Delsarte–Yudin and Cohn–Woo three-point bounds for 52 particles on the sphere S⁴ with the logarithmic repulsion −ln r

N = 52 classical particles lie on the unit sphere in ℝ⁵, and r is the chord between two. The energy E sums −ln r over all 1326 pairs, and E₀ is its minimum.

Bounds are rounded outwards (lower ones down, upper ones up). The percentages that pairs and triples leave or close come from the printed bounds.

With t = x·y = 1 − r²/2, a pair has f(t) = −½ ln(2 − 2t). The zonal polynomials of S⁴ are P₁ = t, P₂ = (5t² − 1)/4, P₃ = (7t³ − 3t)/4, P₄ = (21t⁴ − 14t² + 1)/8, P₅ = (33t⁵ − 30t³ + 5t)/8, P₆ = (429t⁶ − 495t⁴ + 135t² − 5)/64, … By the addition theorem, each structure factor S_k = 1 + (1/26) Σ_pairs P_k(t) is a sum of squares. For h = Σ c_k P_k,
E = 1352 c₀ − 26 h(1) + Σ_pairs (f − h) + 26 Σ_(k≥1) c_k S_k,
so E₀ ≥ 1352 c₀ − 26 h(1) if h ≤ f and c₁, c₂, … ≥ 0.

Where should h touch f? The uniform moments are ⟨t^j⟩ = 0, 1/5, 0, 3/35, 0, 1/21, 0, … If S₁ to S_m vanished, a particle's 51 partners would have Σ t^j = 52⟨t^j⟩ − 1 = −1, 47/5, −1, 121/35, −1, 31/21, −1, … up to j = m. Rule m, the Gauss or Radau quadrature for these sums, puts w partners at each root t of a polynomial. As f's derivatives are nonnegative, its Hermite interpolant there is an h ≤ f. Each has c_k ≥ 0, and proves E₀ ≥ 26 Σ w f. The last column is the rule's own 1 + Σ w P_(m+1)(t), which no real configuration can make negative. All entries are calculated from the unrounded t and w.
m | polynomial | t (w) | f(t) | lower bound | S_(m+1)
1 | 51t + 1 | −0.020 (51) | −0.3563 | −472.5 | −12
2 | (t + 1)(125t − 21) | −1 (8.19), 0.168 (42.81) | −0.6931, −0.2546 | −431.1 | −12
3 | 115t² + 10t − 21 | −0.473 (24.08), 0.386 (26.92) | −0.5402, −0.1026 | −410.11 | −4.3
4 | (t + 1)(147t² − 22t − 21) | −1 (2.25), −0.310 (27.49), 0.460 (21.26) | −0.6931, −0.4818, −0.03836 | −406.07 | −3.7
5 | 112t³ + 35t² − 38t − 5 | −0.704 (9.26), −0.123 (25.04), 0.515 (16.71) | −0.6131, −0.4046, 0.01510 | −404.402 | −0.24
6 | (t + 1)(231t³ + 63t² − 77t − 9) | −1 (0.21), −0.679 (9.71), −0.111 (24.59), 0.517 (16.49) | −0.6931, −0.6057, −0.3992, 0.01758 | −404.358 | 3.4
At m = 7, 21t⁴ + 210t³ + 56t² − 70t − 9 has a root outside (−1, 1). Rule 6 has S₈ = 3.0, S₉ = −1.6, S₁₀ = 0.47, S₁₁ = 1.4, S₁₂ = 1.2. Imposing S_k ≥ 0 up to k = 22 gives −404.288.

For an explicit h of degree 5, round the nodes to −0.7, −0.7, −0.1, −0.1, 0.5, 0.5 (doubled where h is tangent). Calculated unrounded and shown to 6 decimals, f's divided differences are
order 0: −0.611888, −0.611888, −0.394229, −0.394229, 0, 0
order 1: 0.294118, 0.362765, 0.454545, 0.657048, 1
order 2: 0.114412, 0.152967, 0.337504, 0.571587
order 3: 0.064258, 0.15378, 0.390138
order 4: 0.074602, 0.196965
order 5: 0.101969
h = −0.611888 + 0.294118(t + 0.7) + 0.114412(t + 0.7)² + 0.064258(t + 0.7)²(t + 0.1) + 0.074602(t + 0.7)²(t + 0.1)² + 0.101969(t + 0.7)²(t + 0.1)²(t − 0.5)
= −0.346679 + 0.497922t + 0.240642t² + 0.181582t³ + 0.186768t⁴ + 0.101969t⁵
= −0.282542 + 0.600022 P₁ + 0.292123 P₂ + 0.156732 P₃ + 0.07115 P₄ + 0.02472 P₅.
Here f − h = (t + 0.7)²(t + 0.1)²(t − 0.5)² f⁽⁶⁾(ξ)/720 ≥ 0, h(1) = 0.8622 and E₀ ≥ −404.42.

Could real particles follow rule 6? Call its shells A, B, C, D. The polynomials ℓ_a = Σ ℓ_ak P_k that are 1 on shell a and 0 on the others are −0.036 − 0.22 P₁ − 0.504 P₂ − 1.32 P₃, 0.2813 − 0.1612 P₁ + 2.1771 P₂ + 2.6196 P₃, 0.3747 − 0.7535 P₁ − 2.9289 P₂ − 1.8007 P₃, 0.38 + 1.1347 P₁ + 1.2558 P₂ + 0.5011 P₃. Sums of their products would be uniform averages, so a pair in shell c, at t, would carry 52 Σ ℓ_ak ℓ_bk P_k(t)/n_k − ℓ_a(1)δ_bc − ℓ_b(1)δ_ac triangles with the other sides a and b, where n_k = 1, 5, 14, 30 counts harmonics. The table uses the unrounded t and ℓ, and takes each triangle on one of its sides.
ab on c | Gram determinant | count
AA on A | −4 | 1.647
AB on A | −2.819 | −3.894
AC on A | −1.234 | 4.046
AD on A | −0.233 | −2.591
BB on A | −1.845 | 9.554
BC on A | −0.624 | −11.29
BD on A | −0.026 | 15.34
CC on A | −0.049 | 27.64
CD on A | −0.165 | 4.199
DD on A | −1.07 | −0.459
BB on B | −1.01 | −0.617
BC on B | −0.037 | 2.316
BD on B | 0.287 | 6.805
CC on B | 0.498 | 13.477
CD on B | 0.337 | 9.044
DD on B | −0.36 | 0.311
CC on C | 0.96 | 9.842
CD on C | 0.721 | 8.198
DD on C | 0.393 | 4.685
DD on D | 0.474 | 8.324
The count is negative for AB on A, AD on A, BC on A, DD on A and BB on B. The count is positive, although a negative determinant forbids the triangle, for AA on A, AC on A, BB on A, BD on A, CC on A, CD on A, BC on B and DD on B.

For three distinct particles x, y, z let u = x·y, v = x·z, p = y·z − uv and q = (1 − u²)(1 − v²). The zonal polynomials of the azimuths about x become Q₀ = 1, Q₁ = p, Q₂ = (4p² − q)/3, Q₃ = 2p³ − pq, Q₄ = (16p⁴ − 12p²q + q²)/5, Q₅ = (16p⁵ − 16p³q + 3pq²)/3, … Averaged over triples, M_k[i, j] = 50⟨u^i v^j Q_k⟩ + ⟨u^(i+j) (1 − u²)^k⟩ is positive semidefinite, by the same addition theorem, and the Gram determinant requires q ≥ p². A semidefinite program adds this up to total degree D, and interval arithmetic verifies its bound.
D | moments | nearest shells t (w) with w > 0.06, uncertified | lower bound | seconds
12 | 101 | −0.75 (6.6), −0.42 (6.6), −0.21 (3.4), −0.05 (18.5), 0.52 (15.9) | −404.278 | 1.6
14 | 146 | …, −0.29 (8.5), −0.04 (16.9), 0.24 (0.7), 0.52 (15.5), 0.64 (0.1) | −404.254 | 3.0
16 | 203 | …, −0.4 (5.8), −0.14 (15.3), 0.08 (7.1), 0.35 (0.5), 0.53 (15.1) | −404.226 | 21

The best of 1000 numerical descents has, numerically, 6 kinds of site (16 + 16 + 8 + 4 + 4 + 4), with t from −0.965 to 0.677. Its verified energy gives −404.226 ≤ E₀ ≤ −404.015. Random positions average −366.61, so the correlation energy (the amount that the upper bound saves) is 37.41. Pairs alone leave 0.73% of the correlation energy. Triples close 3.7% of that at D = 12, 12.5% at D = 14 and 22.7% at D = 16, leaving 0.56%.

At D = 16 the gain over pairs (uncertified) falls to 95% without M₀, 34% without M₁, 57% without M₂, 50% without M₃, 72% without M₄ and 70% without M₅. It stays above 95% without q ≥ p². These tests don't cover the other constraints. S₁ to S₁₀ are 0, 0, 0, 0.00086, 0.00010, 0.33, 3.3, 1.7, 0.086, 0.48 in the relaxed optimum (where 0 means under 10⁻⁴) and 0, 0.00070, 0.00060, 0.020, 0.0041, 0.64, 3.0, 1.5, 0.21, 0.82 in the trial. On the trial, the certificate's slack comes from penalized triangles (31%), M₅ (21%), M₂ (17%), M₄ (12%), M₃ (11%), M₁ (6%) and smaller terms (2%). No pair's slack can exceed the gap, so interval bounds on it show that a ground state has every r ≥ 0.24.